Temple's bound by hand for the lowest Pᵉ level of charges −1, −2, +6 with masses 5, 1, ∞

Particles 1, 2 and 3 have charges −1, −2, +6 and masses 5, 1, ∞, and move in continuous space. With ħ = 1,
H = p₁²/10 + p₂²/2 − 6/r₁ − 12/r₂ + 2/r₁₂,
where r₁ and r₂ are measured from particle 3.
The Pᵉ sector has L = 1 and even parity. It has no s orbitals, so its continuum starts at E∞ = −22.5, the 2p energy of the pair (1, 3). Enclose its lowest level E₁ with a single exponential, relative to the binding energy B = E∞ − E₁.

Bounds are rounded outwards (lower ones down, upper ones up). Gaps and the final percentages come from the printed numbers.

The next level. Removing the positive term 2/r₁₂ lowers the first levels to −40.5 (2p2p), −30.5 (2p3p) and −28 (3p2p). On 2p2p and 2p3p, r₁₂ has the matrix D ≈ [0.45358, −0.13913; −0.13913, 1.0586], and by Cauchy–Schwarz 1/r₁₂ is at least the operator that is D⁻¹ on them and 0 elsewhere (Bazley's projection). Adding 2D⁻¹ to their energies gives [−35.905, 0.604; 0.604, −28.531], with eigenvalues −35.954 and −28.482. 3p2p and the higher states stay put, so, rounding down, E₂ ≥ −28.49. With no level in between, (H − E₁)(H + 28.49) ≥ 0, which is Temple's E₁ ≥ ⟨H⟩ − σ²/(−28.49 − ⟨H⟩) for a state with ⟨H⟩ < −28.49 and variance σ².

An uncorrelated function. Take φ = A exp(−14.8r₁ − 5.4r₂), with wⱼ = xⱼ + iyⱼ, A = w₁z₂ − z₁w₂ and θᵢ the angle at particle i:
Hφ/φ = −36.484 − 0.08/r₁ − 1.2/r₂ + 2/r₁₂.
Here ⟨1/r₁⟩ = 7.4, ⟨1/r₂⟩ = 2.7 and ⟨1/r₁₂⟩ ≈ 2.44157, so ⟨H⟩ ≈ −36.48400 − 0.59200 − 3.24000 + 4.88314 = −35.43286, which rounds up to −35.4328. Also ⟨1/r₁₂²⟩ ≈ 7.59271, ⟨1/r₁²⟩ = 5476/75, ⟨1/(r₁r₁₂)⟩ ≈ 18.6212, ⟨1/r₂²⟩ = 9.72 and ⟨1/(r₂r₁₂)⟩ ≈ 8.10954. The covariances of 1/r₁, 1/r₂ and 1/r₁₂ are
[18.253, 0, 0.55358; 0, 2.4300, 1.5173; 0.55358, 1.5173, 1.6314].
Weighted by the coefficients in Hφ/φ, the diagonal gives 0.117 + 3.499 + 6.526 and the cross terms −7.460, so σ² ≈ 2.682. Subtracting 2.682/6.9428 gives −35.820 ≤ E₁ ≤ −35.4328.

A correlated function. Take φ = A exp(−15r₁ − 5.8r₂ + 0.5r₁₂):
Hφ/φ = −39.47 − 0.4/r₂ + 0.8/r₁₂ + 1.5 cos θ₁ + 2.9 cos θ₂.
Here ⟨1/r₂⟩ ≈ 2.673, ⟨1/r₁₂⟩ ≈ 2.384, ⟨cos θ₁⟩ ≈ 0.3512 and ⟨cos θ₂⟩ ≈ 0.9083, so ⟨H⟩ ≈ −39.47000 − 1.06920 + 1.90720 + 0.52680 + 2.63407 = −35.47113, which rounds up to −35.4711. The covariances of 1/r₂, 1/r₁₂, cos θ₁ and cos θ₂ are
[2.425, 1.481, 0.1974, −0.1298; 1.481, 1.537, −0.03580, −0.09258; 0.1974, −0.03580, 0.1757, −0.01234; −0.1298, −0.09258, −0.01234, 0.01926].
Weighted by the coefficients in Hφ/φ, the diagonal gives 0.388 + 0.984 + 0.395 + 0.162 and the cross terms −1.506, so σ² ≈ 0.423. Subtracting 0.423/6.9811 gives −35.5317 ≤ E₁ ≤ −35.4711.

For scale, a separate calculation with 91 Hylleraas terms gives −35.485488 ≤ E₁ ≤ −35.485451, whose upper end gives B ≈ 13.0. These are several choices of exp(−αr₁ − βr₂ + γr₁₂), some tuned on a coarse grid:
choice | α, β, γ | E₁ ≤ | σ² | E₁ ≥ | gap/B
hydrogenic | 15, 6, 0 | −35.1611 | 7.66 | −36.310 | 0.088
tuned for ⟨H⟩ at γ = 0 | 14.8, 5.2, 0 | −35.4452 | 2.68 | −35.831 | 0.030
tuned for Temple at γ = 0 | 14.8, 5.4, 0 | −35.4328 | 2.682 | −35.820 | 0.030
tuned for ⟨H⟩ | 14.8, 5.6, 0.4 | −35.4773 | 0.608 | −35.5644 | 0.0067
tuned for Temple | 15, 5.8, 0.5 | −35.4711 | 0.423 | −35.5317 | 0.0047
exact cusps | 15, 6, 5/6 | −35.44834 | 1.2483 | −35.6278 | 0.014

One more term, ψ = (1 + t f) A exp(−15r₁ − 5.8r₂ + 0.5r₁₂), with t chosen for the lower bound:
f | t | E₁ ≤ | σ² | E₁ ≥ | gap/B
r₁₂² | −0.068 | −35.4631 | 0.4536 | −35.5282 | 0.0050
r₁r₂ cos θ₃ | 0.31 | −35.4747 | 0.3153 | −35.5199 | 0.0035
(r₁ − r₂)² | 0.11 | −35.47564 | 0.3582 | −35.5270 | 0.0040
r₂² | 0.13 | −35.4763 | 0.367 | −35.5289 | 0.0040
The table leaves out f = r₁₂, r₁r₂, r₁, r₂ and (r₁₂ − r₂), each of which removes under 3% of the lower bound's error. For f = r₁r₂ cos θ₃, in Lehmann's form, E₁ ≥ −28.49 + ‖(H + 28.49)ψ‖²/⟨ψ|H + 28.49|ψ⟩ ≈ −28.49 − (49.1589 − 0.644352t + 0.649106t²)/(6.98115 − 0.0156177t − 0.0307967t²), which at t = 0.31 is at least −35.5199.

Measured from −35.485451, that function's upper bound is 0.083% of B higher and its lower bound 0.26% lower, against 39% without repulsion. Bazley's small matrix itself gives E₁ ≥ −35.96, which is 3.7% lower.